Two protons and eight neutrons in the 0h11/2 shell with a delta force: bounds on the lowest I = 22, T = 3 level

Two protons and eight neutrons occupy one j = 11/2 orbit, a finite basis of 24 states. In MeV,
H = −2 n₀ − 0.51 n₁ − 0.49 n₂ − 0.21 n₃ − 0.26 n₄ − 0.16 n₅ − 0.16 n₆ − 0.15 n₇ − 0.11 n₈ − 0.18 n₉ − 0.06 n₁₀ − 0.33 n₁₁,
where n_J counts the pairs of angular momentum J = 0, …, 11 (isospin 1 for even J, 0 for odd). The pair energies are those of an attractive contact force whose spin-triplet strength is 0.5 times its singlet strength, scaled and rounded. Bound E, the lowest of the eight levels with total spin I = 22 and isospin T = 3.

Bounds are rounded outwards (lower ones down, upper ones up), and the certificate's collected terms down. Gaps and percentages come from the printed numbers.

⟨H⟩ depends only on the mean n_J ≥ 0, so minimizing it under any conditions that every state obeys bounds E from below. There are 10·9/2 = 45 pairs, so E ≥ 45·(−2) = −90. Written as a sum over pairs, T² fixes Y = n₀ + n₂ + n₄ + n₆ + n₈ + n₁₀ at T(T + 1)/2 + 3·10·8/8 = 36. Likewise I² fixes X = 2 n₁ + 6 n₂ + 12 n₃ + 20 n₄ + 30 n₅ + 42 n₆ + 56 n₇ + 72 n₈ + 90 n₉ + 110 n₁₀ + 132 n₁₁ at I(I + 1) + 10·8·j(j + 1) = 506 + 2860 = 3366. These sum rules give −36.56, at n₀ = 81/5, n₁₀ = 99/5 and n₁₁ = 9.

The square of the rank-k multipole operator (k = 2, …, 11) can't be negative. Recoupled into pairs, it is G_k = 10 + 2 Σ R_k(J) n_J ≥ 0, with R_k(J) = −12(−1)^J{11/2 11/2 J; 11/2 11/2 k} (a 6j symbol). The isovector one (k ≥ 1) is G′_k = 30 + 2 (Σ_(J even) − 3 Σ_(J odd)) R_k(J) n_J ≥ 0. The SO(5) quasi-spin Casimir gives n₀ = [(10 − v)(20 − v)/4 + t(t + 1) − 12]/12 at seniority v and reduced isospin t. State counting allows (v, t) = (6, 2) and (6, 1), with n₀ = 2/3 and 1/3, so 1/3 ≤ n₀ ≤ 2/3.

Of these 23 inequalities the minimum violates twelve. Each step imposes the violated one that raises the bound most. Only the closest runners-up are named, and bounds come from the unrounded minima.
1. Imposing n₀ ≤ 2/3 gives E ≥ −13.49, at n₀ = 2/3, n₂ ≈ 16.43, n₁₀ = 983/52 and n₁₁ = 9. In its place, G₃ (which was −33) would give −21.96, G₅ (which was −34) would give −22.04 and G₇ (which was −25) would give −24.12.
2. G₃ = 10 − (6006 n₀ + 4998 n₁ + 3198 n₂ + 1006 n₃ − 1058 n₄ − 2450 n₅ − 2730 n₆ − 1722 n₇ + 294 n₈ + 2358 n₉ + 2574 n₁₀ − 2178 n₁₁)/3003 is −18.5 there. Imposing G₃ ≥ 0 gives E ≥ −11.73, at n₀ = 2/3, n₂ ≈ 10.07, n₆ ≈ 9.73, n₁₀ ≈ 15.54 and n₁₁ = 9. In its place, G₁₁ (which was −11) would give −12.24, G′₃ (which was −25) would give −12.31 and G′₁ (which was −27) would give −12.84.
3. G′₁ = 30 − (286 n₀ − 834 n₁ + 262 n₂ − 714 n₃ + 206 n₄ − 498 n₅ + 118 n₆ − 186 n₇ − 2 n₈ + 222 n₉ − 154 n₁₀ + 726 n₁₁)/143 is −26.8 there. Imposing G′₁ ≥ 0 gives E ≥ −10.70, at n₀ = 2/3, n₁ ≈ 1.84, n₂ ≈ 6.42, n₆ ≈ 11.79, n₁₀ ≈ 17.12 and n₁₁ ≈ 7.16. In its place, G₁₁ (which was −4.0) would give −11.18.
4. G₅ = 10 − (14586 n₀ + 8466 n₁ − 102 n₂ − 5950 n₃ − 5695 n₄ − 307 n₅ + 4953 n₆ + 4269 n₇ − 2445 n₈ − 5625 n₉ + 4851 n₁₀ − 1089 n₁₁)/7293 is −11.7 there. Imposing G₅ ≥ 0 gives E ≥ −10.36, at n₀ = 2/3, n₁ ≈ 1.84, n₂ ≈ 5.46, n₆ ≈ 6.40, n₈ ≈ 12.28, n₁₀ ≈ 11.20 and n₁₁ ≈ 7.16. In its place, G′₂ (which was −3.0) would give −10.64.
5. G′₂ = 30 + (10010 n₀ − 27510 n₁ + 7562 n₂ − 15990 n₃ + 2690 n₄ + 210 n₅ − 2590 n₆ + 13314 n₇ − 5110 n₈ + 12090 n₉ − 550 n₁₀ − 18150 n₁₁)/5005 is −13.6 there. Imposing G′₂ ≥ 0 gives E ≥ −10.31, at n₀ = 2/3, n₁ ≈ 1.84, n₂ ≈ 2.63, n₄ ≈ 9.76, n₆ ≈ 4.63, n₈ ≈ 0.0702, n₁₀ ≈ 18.24 and n₁₁ ≈ 7.16. In its place, G₈ (which was −4.0) would give −10.35.
6. G₄ = 10 + (6006 n₀ + 4326 n₁ + 1614 n₂ − 1058 n₃ − 2593 n₄ − 2345 n₅ − 525 n₆ + 1659 n₇ + 2373 n₈ + 333 n₉ − 2871 n₁₀ + 1089 n₁₁)/3003 is −8.63 there. Imposing G₄ ≥ 0 gives E ≥ −10.27, at n₀ = 2/3, n₁ ≈ 1.25, n₂ ≈ 4.46, n₄ ≈ 5.49, n₅ ≈ 0.751, n₆ ≈ 5.11, n₈ ≈ 4.31, n₁₀ ≈ 15.96 and n₁₁ ≈ 7.00. In its place, G′₄ (which was −9.6) would give −10.28.
Now all 23 hold. For a certificate, subtract the conditions with rounded multipliers, collect terms, and give all 45 pairs the lowest coefficient:
H ≥ H − 1.322 (2/3 − n₀) − 0.1138 G₃ − 0.04997 G′₁ − 0.03412 G₅ − 0.01275 G′₂ − 0.004665 G₄ − 0.1976 (Y − 36) − 0.002998 (X − 3366)
≥ 12.9160 − 0.5147 n₀ − 0.5151 n₁ − 0.5151 n₂ − 0.4429 n₃ − 0.5152 n₄ − 0.5152 n₅ − 0.5152 n₆ − 0.4647 n₇ − 0.5152 n₈ − 0.3406 n₉ − 0.5151 n₁₀ − 0.5152 n₁₁
≥ 12.9160 − 45·0.5152 ≥ −10.27.
Leaving out one group at a time, the linear program falls to −12.79 without seniority, to −11.99 without the odd-rank G_k, to −11.05 without the G′_k and to −10.28 without the even-rank G_k.

Trial states in this sector bound E from above. One of greatest G₂, with n_J ≈ 0.34, 0.22, 2.47, 0.74, 3.99, 0.63, 6.13, 1.32, 8.77, 2.34, 14.31, 3.76, gives E ≤ −7.94. The best I = 22, T = 3 vector in 17 determinants (20 ms), with n_J ≈ 0.65, 0.43, 1.88, 0.24, 3.70, 0.85, 6.57, 1.35, 9.51, 2.38, 13.69, 3.75, gives E ≤ −8.38. The best vector's excess of 1.89 MeV over −10.27 comes from the certificate's terms (multiplier times value in the unrounded state), led by 0.04997·15.0 for G′₁ (40%), 0.1746·2.38 for n₉ (22%), 0.1138·2.84 for G₃ (17%), 0.01275·14.2 for G′₂ (10%) and 0.03412·2.57 for G₅ (5%).

For O of the form a†a†a† (T1) or a†a†a (T2), the three-body terms of O†O + OO† ≥ 0 cancel, which leaves 61 matrix conditions on the n_J, of size ≤ 12. Step 6 violates 22, above all T2 at rank 7/2 and isospin 1/2. That one implies 11 n₀ − 5 n₁ + 14 n₂ + 11 n₃ + 12 n₄ + 4 n₅ + 6 n₆ − 2 n₇ + 22 n₈ + 90 n₉ − 23 n₁₀ − 23 n₁₁ ≥ 0, where step 6 has −270, and this cut alone gives −9.98. With all 61, a minimum (uncertified) has n_J ≈ 0.67, 0.65, 3.11, 0.19, 3.99, 0.61, 5.73, 0.89, 8.53, 1.78, 13.97, 4.88.
conditions | E ≥ | gap | time
sum rules | −36.56 | 1453% | <1 ms
linear program | −10.27 | 97% | 5 ms
+ T1 | −10.07 | 87% | 50 ms
+ T2 | −9.13 | 39% | 0.1 s
Gaps to the upper bound are shares of the 1.94 MeV spread of the pair energies. So −9.13 ≤ E ≤ −8.38 MeV, with the lower bound from the T2 row, whose own certificate isn't printed.

Nearby spins have these numbers of levels, two lower bounds and upper bound.
I | levels | linear program | + T1, T2 | E ≤
18 | 31 | −11.42 | −10.35 | −9.60
19 | 20 | −11.31 | −10.22 | −9.47
20 | 17 | −10.97 | −9.86 | −9.09
21 | 10 | −10.40 | −9.27 | −8.50
22 | 8 | −10.27 | −9.13 | −8.38
23 | 4 | −10.13 | −8.98 | −8.29
24 | 3 | −9.55 | −8.35 | −7.71
25 | 1 | −9.40 | −8.18 | −7.48
A further trial vector, of unrestricted spin, puts the lowest T = 3 level at or below −13.52. Run on all 27 possible spins, listed or not, the linear program leaves I = 0, 2, 4, 6 or 8 for it, the least bound among the rest being −13.43 at I = 10. Adding T1 and T2 proves that I = 0, the least bound among the rest being −13.43 at I = 10, where only the linear program was run.